Free energy of the lattice gas with at most three particles to a bond on the square lattice

The infinite square lattice has a site at each integer (x,y). Bonds join sites that differ by (1,0) or (0,1). Each site holds n = 0 to 3 particles, and cᵢⱼ is 1 if nᵢ + nⱼ > 3 and otherwise 0. The Boltzmann weight has a factor (1 − cᵢⱼ) for each bond and 6^nᵢ for each site. Bound κ = lim Z^(1/N), where Z sums these weights on a rectangle of N sites with free boundaries. The free energy per site is −kT ln κ.

Bounds are rounded outwards (lower ones down, upper ones up), and the gaps between them come from the printed numbers.

Let λₙ and μₙ be the growth factors of Z per row on an open strip and on a cylinder, with rows of n sites. Building Z column by column instead uses a matrix S that is symmetric, because the weights are mirror symmetric. Rayleigh's principle for S, with half of a strip as trial vector, gives κ^(n−m) ≥ λₙ/λₘ for odd m < n, and tr Sⁿ gives κⁿ ≤ μₙ for even n (Calkin–Wilf).

Each growth factor is the top eigenvalue of a transfer matrix T. Rows equivalent under spatial symmetry form one class. Entry (i, j) sums the weights of all rows of class j that can follow one of class i. Rows that are forbidden, or that nothing can follow, are left out.

Strip of 1, on 0, 1, 2, 3: T = [1 6 36 216; 1 6 36 0; 1 6 0 0; 1 0 0 0] maps (149, 78, 29, 7) to (3173, 1661, 617, 149), so 617/29 ≤ λ₁ ≤ 3173/149. Numerically, λ₁ ≈ 21.288.
Strip of 2, on 00, 01, 02, 03, 11, 12: T = [1 12 72 432 36 432; 1 12 72 216 36 432; 1 12 36 216 36 216; 1 6 36 216 0 0; 1 12 72 0 36 432; 1 12 36 0 36 216] maps (52, 46, 29, 10, 40, 23) to (18388, 16228, 10216, 3532, 14068, 8056), so 8056/23 ≤ λ₂ ≤ 18388/52. Numerically, λ₂ ≈ 351.24. Closing it changes nothing, so μ₂ = λ₂.
Cylinder of 3, on 000, 001, 002, 003, 011, 012, 111, 112: T = [1 18 108 648 108 1296 216 3888; 1 18 108 432 108 1296 216 3888; 1 18 72 432 108 864 216 2592; 1 12 72 432 36 432 0 0; 1 18 108 216 108 1296 216 3888; 1 18 72 216 108 864 216 2592; 1 18 108 0 108 1296 216 3888; 1 18 72 0 108 864 216 2592] maps (9, 9, 6, 1, 9, 6, 9, 6) to (35487, 35271, 24687, 3897, 35055, 24471, 34839, 24255), so 34839/9 ≤ μ₃ ≤ 24687/6. Numerically, μ₃ ≈ 4031.4.

Each eigenvalue lies between a Rayleigh quotient and the largest ratio (Tv)ᵢ/vᵢ of a positive vector (Collatz–Wielandt), and what follows uses those enclosures unrounded, or the exact values. The table takes the best m, and gives the least gap so far in ln κ over the estimated entropy, Δ ≈ 0.51 per site. The time at n = 5 includes finding μ₅.
n | m | κ ≥ | κ ≤ | gap/Δ | time
2 | 1 | 16.4991 | 18.7414 | 25% | <0.01 s
3 | 1 | 16.7683 | – | 22% | <0.01 s
4 | 3 | 17.2091 | 17.6633 | 5.1% | <0.01 s
5 | 3 | 17.2475 | – | 4.7% | 0.02 s
6 | 5 | 17.3224 | 17.5115 | 2.1% | 0.08 s
7 | 5 | 17.3325 | – | 2.0% | 0.1 s
8 | 7 | 17.3560 | 17.4649 | 1.2% | 2 s
9 | 7 | 17.3610 | – | 1.2% | 3 s

Parity matters here: μ₃^(1/3) = 15.915 is below κ. The trial vector may also weight the states 0, 1, 2, 3 along each side of the strip: (4, 4, 4, 1) lifts √(λ₃/λ₁) from 16.7683 to 17.1804, and (1, 2, 50, 50) lifts √(λ₅/λ₃) from 17.2475 to 17.3866.

Altogether 17.3866 ≤ κ ≤ 17.4649, so 2.8556 ≤ ln κ ≤ 2.8602. With all weights raised to the powers 1 ∓ 0.2, μ₈ gives κ ≤ 11.0731 and κ ≤ 28.3190. As ln κ is convex in that power, chords to κ ≥ 17.3866 bound its slope, the mean log weight per site: 2.25 ≤ ⟨ln w⟩ ≤ 2.44. So the entropy has 0.41 ≤ ln κ − ⟨ln w⟩ ≤ 0.62.